5 particles with the Coulomb repulsion 1/r in a periodic 2D cell

5 identical classical particles lie in a periodic cell of area 5, which is a square. They and their images interact by v(r) = 1/r, in a uniform neutralizing background. Enclose e₀, the least value of the energy per particle e.

Bounds, including those on the frustration, are rounded outwards (lower ones down, upper ones up). Gaps come from the printed bounds.

The edges are 2.236, 2.236, and the wave exp(2πik·x) with indices (n₁ n₂) has k² = q/5, where q = n₁² + n₂². Take Ewald's split v = s + w with s = erfc(√π r)/r, and let a hat denote the Fourier transform. Then e = b + ½ Σ s(r) + ½ Σ m ŵ(k). The first sum is over a particle's partners and images, averaged over particles, and the second over k ≠ 0, with m = |Σ exp(2πik·x)|²/25. The constant is b = [−ŝ(0) − w(0)]/2 = −2. Both sums are nonnegative, and a particle's own images give 1.86×10⁻⁸, so e₀ ≥ −2.0000.

A Bravais lattice fits if its reciprocal basis has integer indices with determinant ±5. The best found are:
basis | q | first three r (partners) | ½ Σ s | ½ Σ m ŵ | e, at most
(1 2) (2 −1) | 5, 5 | 1 (4), 1.414 (4), 2 (4) | 0.024933770 | 0.024933770 | −1.950132460
(1 1) (3 −2) | 2, 13 | 0.632 (2), 1.265 (2), 1.612 (4) | 0.180 | 0.180 | −1.640
(1 0) (0 5) | 1, 25 | 0.447 (2), 0.894 (2), 1.342 (2) | 0.615 | 0.615 | −0.77
None of 303 numerical descents beats the first.

Following Delsarte and Yudin, move a function g(x) = Σ g_k cos(2πk·x)/5 from the first sum to the second. Both stay nonnegative if g lies below s summed over images and g_k ≥ −ŵ(k), and the bound rises by [g₀ − g(0)]/2. Linear programs find g, and Taylor bounds on boxes prove the inequality. Gaps are relative to the 0.0499 between b and the upper bound. Unused waves have g_k = 0, so their ½ Σ m ŵ is dropped, which is listed for the best trial on the same scale. The relaxed (dual) optimum can give an unused wave an impossible m ≤ −0.002, and the first with k² < 5.5 is named.
q up to | waves | lower bound | gap | dropped | violated | seconds
1 | 4 | −1.9894 | 79% | 50% | m(1 1) = −0.20 | 0.08
2 | 8 | −1.9762 | 52% | 50% | m(3 1) = −0.23 | 0.04
5 | 20 | −1.95357 | 6.9% | 1.1% | m(3 1) = −0.26 | 0.09
10 | 36 | −1.95120 | 2.1% | under 0.1% | m(3 2) = −0.21 | 0.1
16 | 48 | −1.950477 | 0.69% | under 0.1% | m(4 1) = −0.064 | 0.3
25 | 80 | −1.950132522 | 0.00012% | under 0.1% | – | 0.2 (second of two passes)
So −1.950132522 ≤ e₀ ≤ −1.950132460. The smallest gaps also reflect the solver's tolerance, which tightens from row to row.

Some waves of the best certificate, with m averaged over those related by symmetry (uncertified; 0 means zero within the solvers' tolerance):
indices | number | q | k | ŵ | ŵ + g_k | m, relaxed | m, trial
(1 0) | 4 | 1 | 0.447 | 0.586 | 0.620 | 0 | 0
(1 1) | 4 | 2 | 0.632 | 0.178 | 0.165 | 0 | 0
(2 0) | 4 | 4 | 0.894 | 0.0279 | 2.4×10⁻⁶ | 0 | 0
(2 1) | 8 | 5 | 1.000 | 0.0122 | 0 | 0.50 | 0.50
(2 2) | 4 | 8 | 1.265 | 0.00120 | 4.9×10⁻⁷ | 0 | 0
(3 0) | 4 | 9 | 1.342 | 0.000575 | 4.7×10⁻⁷ | 0 | 0
(3 1) | 8 | 10 | 1.414 | 0.000278 | 0 | 0.50 | 0.50
(3 2) | 8 | 13 | 1.612 | 3.29×10⁻⁵ | 0.00598 | 0 | 0
(4 0) | 4 | 16 | 1.789 | 4.10×10⁻⁶ | 5.8×10⁻⁷ | 0 | 0

The infinite triangular crystal has e = −1.960515789. This cell provably frustrates it, by between 0.0103 and 0.0104 per particle.